Grand potential of free fermions on a three-dimensional net with coordination 3 and 5 at T = 1

The infinite net has sites A, B, C and D in each cell (r₁,r₂,r₃). The bonds are A–A(1,0,0), A–B(0,−1,0), A–D, A–D(0,0,−1), B–B(1,0,0), B–C, B–D, C–C(1,0,0), D–D(1,0,0) and their translates, where a bare letter means cell 0. Spinless fermions hop with the one-particle matrix h, whose elements are −1 on every bond, at zero chemical potential. With Boltzmann's constant 1, bound W = −T ln 2 − Ω, where Ω is the grand potential per site.

Bounds are rounded outwards (lower ones down, upper ones up), and the gaps between them come from the printed numbers.

Over h's eigenvalues ε, Ω = ⟨ε⟩/2 − T⟨ln 2cosh(ε/2T)⟩. So W is the mean of g(x) = ln cosh((1/2)√x) over the spectrum of x = h². As a sum of T ln(1 + x/ν²) over Matsubara frequencies ν, g has derivatives of alternating sign. The largest absolute row sum of h is 5, so x ≤ 25.

Summing the squares in a row of hᵏ gives the diagonal of h²ᵏ.
At A and D, h²: 5×1² = 5; h⁴: 5² + 6×2² + 8×1² = 57; h⁶: 2×12² + 3×11² + 18×3² + 12×1² = 825; h⁸: 57² + 6×32² + 2×22² + 5×19² + 17² + 12×6² + 26×4² + 3×2² + 12×1² = 13327.
At B, h²: 5×1² = 5; h⁴: 5² + 6×2² + 6×1² = 55; h⁶: 2×12² + 2×11² + 9² + 14×3² + 10×1² = 747; h⁸: 55² + 4×32² + 2×24² + 2×22² + 4×19² + 8×6² + 22×4² + 2×2² + 14×1² = 11347.
At C, h²: 3×1² = 3; h⁴: 3² + 2×2² + 4×1² = 21; h⁶: 9² + 2×6² + 6×3² + 6×1² = 213; h⁸: 2×24² + 21² + 2×17² + 2×10² + 4×6² + 10×4² + 10×1² = 2685.

For k = 0, 1, …, the moments mₖ = ⟨xᵏ⟩ begin 1, 9/2, 95/2, 1305/2, 20343/2, 341909/2, 6047867/2, 111078039/2. The means of (25 − x)xᵏ begin 41/2, 65, 535, 6141, 83333, 1249929.

A Gauss, Radau or Lobatto rule replaces the spectrum by a few weighted nodes with the same moments up to order K, fixing none, one or both ends of x's range as nodes. The others are the roots of a polynomial that is orthogonal under the weight which vanishes at those ends. The rule integrates a Hermite interpolant of g, whose remainder has one sign, so rules with a node at 0 give lower bounds and the others upper bounds.
K = 1: Lobatto gives (41/50) g(0) + (9/50) g(25), so W ≥ 0.326.
   Gauss gives g(9/2), so W ≤ 0.481.
K = 2: Radau gives (109/190) g(0) + (81/190) g(95/9), so W ≥ 0.413.
   Radau gives 0.9391 g(130/41) + (109/1790) g(25) ≈ 0.3314 + 0.1104, so W ≤ 0.442.
K = 3: Lobatto gives 0.5041 g(0) + 0.47093 g(107/13) + (68/2725) g(25) ≈ 0 + 0.37511 + 0.04526, so W ≥ 0.4203.
   Gauss, from the roots of 109x² − 1755x + 2720, gives 0.7812 g(1.737) + 0.21880 g(14.364) ≈ 0.1586 + 0.2679, so W ≤ 0.4265.
K = 4: Radau, from the roots of 340x² − 7389x + 28695, gives 0.40406 g(0) + 0.46819 g(5.063) + 0.12775 g(16.67) ≈ 0 + 0.2491 + 0.1744, so W ≥ 0.4235.
   Radau, from the roots of 13485x² − 182231x + 225880, gives 0.72343 g(1.3806) + 0.265254 g(12.1330) + 0.011317 g(25) ≈ 0.11826 + 0.28614 + 0.02052, so W ≤ 0.4250.
K = 5: Lobatto, from the roots of 56470x² − 1065605x + 3435637, gives 0.3653 g(0) + 0.462920 g(4.12648) + 0.166165 g(14.7438) + 0.0055944 g(25) ≈ 0 + 0.206360 + 0.207375 + 0.010146, so W ≥ 0.42388.
   Gauss, from the roots of 46378x³ − 1278929x² + 8277933x − 6763216, gives 0.628086 g(0.9523) + 0.292859 g(8.4055) + 0.0790552 g(18.218) ≈ 0.07197 + 0.23724 + 0.11502, so W ≤ 0.42423.

Gaps are relative to the last row's midpoint, W ≈ 0.424, and K = 9 is skipped.
K | W ≥ | W ≤ | gap/W
6 | 0.424042 | 0.424131 | 0.021%
7 | 0.424066 | 0.424090 | 0.0057%
8 | 0.4240773 | 0.4240833 | 0.0014%
10 | 0.42407964 | 0.42408008 | 0.00010%
These rules and 14 exact moments took 0.3 s. The high-temperature series begins 9/16 − 95/384 + 29/128 − 115277/430080 ≈ 0.2736. At K = 8, knowing only x ≤ 50 gives W ≤ 0.4240860, and having no ceiling W ≤ 0.4240892, which multiply the gap by 1.5 and 2.0.

The derivatives of ½√x tanh(√x/2T) and of √x alternate too. At K = 10, the first gives the energy −0.6819155 ≤ ⟨H − μN⟩ ≤ −0.6819101 per site, hence for the entropy s = (⟨H − μN⟩ − Ω)/T, 0.4353113 ≤ s ≤ 0.4353172. The second gives −0.880 ≤ Ω ≤ −0.845 at T = 0.